Ground-state bootstrap of three planar rotors with cosine coupling

The angles φⱼ have period 2π, and nⱼ = −i ∂/∂φⱼ has no cut-off. H = n₁² + 0.5n₂² + 2n₃² + V, with
  V = −6 cos φ₁ − 6 cos φ₂ − 6 cos φ₃ − cos(φ₁ + φ₂) + cos(φ₂ + φ₃).
Bound the ground energy E₀ on both sides.

Bounds, including derived ones, are rounded outwards (lower ones down, upper ones up). Gaps and growth factors come from the printed numbers.

The ground state is invariant under (φ₁, φ₂, φ₃) → (−φ₁, −φ₂, −φ₃). For an angle θ, write i[H, θ] = 2κm with [θ, m] = i, and V′ = i[m, V]. The stationarity of m sin tθ is the recursion 2κt⟨m cos tθ m⟩ = ⟨V′ sin tθ⟩ − ½κt³⟨cos tθ⟩. For instance, at t = 1:
  θ = φ₁ + φ₂: κ = 1.5, m = (2n₁ + n₂)/3, V′ = (12 sin φ₁ + 6 sin φ₂ + 3 sin(φ₁ + φ₂) − sin(φ₂ + φ₃))/3
    ⟨m cos θ m⟩ = (6 + 12⟨cos φ₁⟩ + 24⟨cos φ₂⟩ − 9⟨cos(φ₁ + φ₂)⟩ − 2⟨cos(φ₁ − φ₃)⟩ − 24⟨cos(2φ₁ + φ₂)⟩ − 12⟨cos(φ₁ + 2φ₂)⟩ − 6⟨cos(2φ₁ + 2φ₂)⟩ + 2⟨cos(φ₁ + 2φ₂ + φ₃)⟩)/36
  θ = φ₁: κ = 1, m = n₁, V′ = 6 sin φ₁ + sin(φ₁ + φ₂)
    ⟨m cos θ m⟩ = 1.5 − 0.25⟨cos φ₁⟩ + 0.25⟨cos φ₂⟩ − 1.5⟨cos 2φ₁⟩ − 0.25⟨cos(2φ₁ + φ₂)⟩
  θ = φ₂ + φ₃: κ = 2.5, m = 0.2n₂ + 0.8n₃, V′ = 1.2 sin φ₂ + 4.8 sin φ₃ + 0.2 sin(φ₁ + φ₂) − sin(φ₂ + φ₃)
    ⟨m cos θ m⟩ = −0.1 + 0.48⟨cos φ₂⟩ + 0.12⟨cos φ₃⟩ + 0.02⟨cos(φ₁ − φ₃)⟩ − 0.25⟨cos(φ₂ + φ₃)⟩ − 0.12⟨cos(2φ₂ + φ₃)⟩ − 0.48⟨cos(φ₂ + 2φ₃)⟩ − 0.02⟨cos(φ₁ + 2φ₂ + φ₃)⟩ + 0.1⟨cos(2φ₂ + 2φ₃)⟩

For a real periodic F, H is the local energy ε = (H exp F)/exp F plus a positive form in the operators ∂ⱼ − ∂ⱼF. Take
  F = 1.6 cos φ₁ + 2.3 cos φ₂ + 1.1 cos φ₃ + 0.2 cos(φ₁ + φ₂) − 0.1 cos(φ₂ + φ₃)
  ∂₁F = −1.6 sin φ₁ − 0.2 sin(φ₁ + φ₂)
  ∂₂F = −2.3 sin φ₂ − 0.2 sin(φ₁ + φ₂) + 0.1 sin(φ₂ + φ₃)
  ∂₃F = −1.1 sin φ₃ + 0.1 sin(φ₂ + φ₃)
  ε = −3.855 − 4.63 cos φ₁ − 4.95 cos φ₂ − 3.685 cos φ₃ + 1.28 cos 2φ₁ − 0.7 cos(φ₁ + φ₂) + 0.01 cos(φ₁ − φ₃) + 1.3225 cos 2φ₂ + 0.75 cos(φ₂ + φ₃) + 1.21 cos 2φ₃ + 0.32 cos(2φ₁ + φ₂) + 0.23 cos(φ₁ + 2φ₂) − 0.115 cos(2φ₂ + φ₃) − 0.22 cos(φ₂ + 2φ₃) + 0.03 cos(2φ₁ + 2φ₂) − 0.01 cos(φ₁ + 2φ₂ + φ₃) + 0.0125 cos(2φ₂ + 2φ₃)
A sum of squares proves ε ≥ −13.52, so E₀ ≥ −13.52.

At level L, an operator O combines products of up to L of V's exponentials, and of up to L − 1 with one nⱼ. Every state has ⟨O†O⟩ ≥ 0, and the ground state is stationary and has ⟨O†[H, O]⟩ ≥ 0 too. The least and greatest ⟨H⟩ that they allow bound E₀, by exactly checked semidefinite duals. The gap is from the lower bound to the best trial energy, relative to the zero-point energy, E₀ − min V ≈ 5.09.

L | operators | lower, from ⟨O†O⟩ alone | lower | upper | gap | seconds
1 | 14 | −13.32 | −13.25 | none | 0.067 | 0.1
2 | 78 | −12.932 | −12.9125 | −12.09 | 0.0010 | 14

Trial states give E₀ ≤ −12.892 (a product state) and E₀ ≤ −12.9072 (all |nⱼ| ≤ 9). With constraints left out at level 2:

restriction | lower | distance from the best trial energy grows by
only multiples of one term's angle | −12.9128 | ×1.1
no new operator uses φ₁ | −12.9159 | ×1.6
no new operator uses φ₃ | −12.928 | ×3.9

The constraints bound other means too. The last two columns are uncertified.

mean of | certified at level 2, with ⟨H⟩ ≤ the trial energy | an optimum of ⟨O†O⟩ ≥ 0 at level 1 | product state
cos(φ₁ + φ₂) | [0.7879, 0.7895] | 0.79 | 0.78
cos(φ₂ + φ₃) | [0.6761, 0.6825] | 0.68 | 0.70
cos φ₁ | [0.8632, 0.8648] | 0.86 | 0.87
cos φ₂ | [0.8958, 0.8972] | 0.90 | 0.90

The mean of cos(φ₂ + φ₃) is provably positive, so that term is frustrated. O = 0.1 sin φ₁ − sin φ₂ − 0.1 sin φ₃ has zero mean, ⟨O[H, O]⟩ ≤ 0.434 and ⟨O²⟩ ≥ 0.187, so E₁ − E₀ ≤ 2.321 (diagonalization gives 2.262). The harmonic approximation min V + ½Σω, with min V ≈ −18 and ω ≈ 2.34, 3.77, 4.50, gives −12.695, which is provably too high.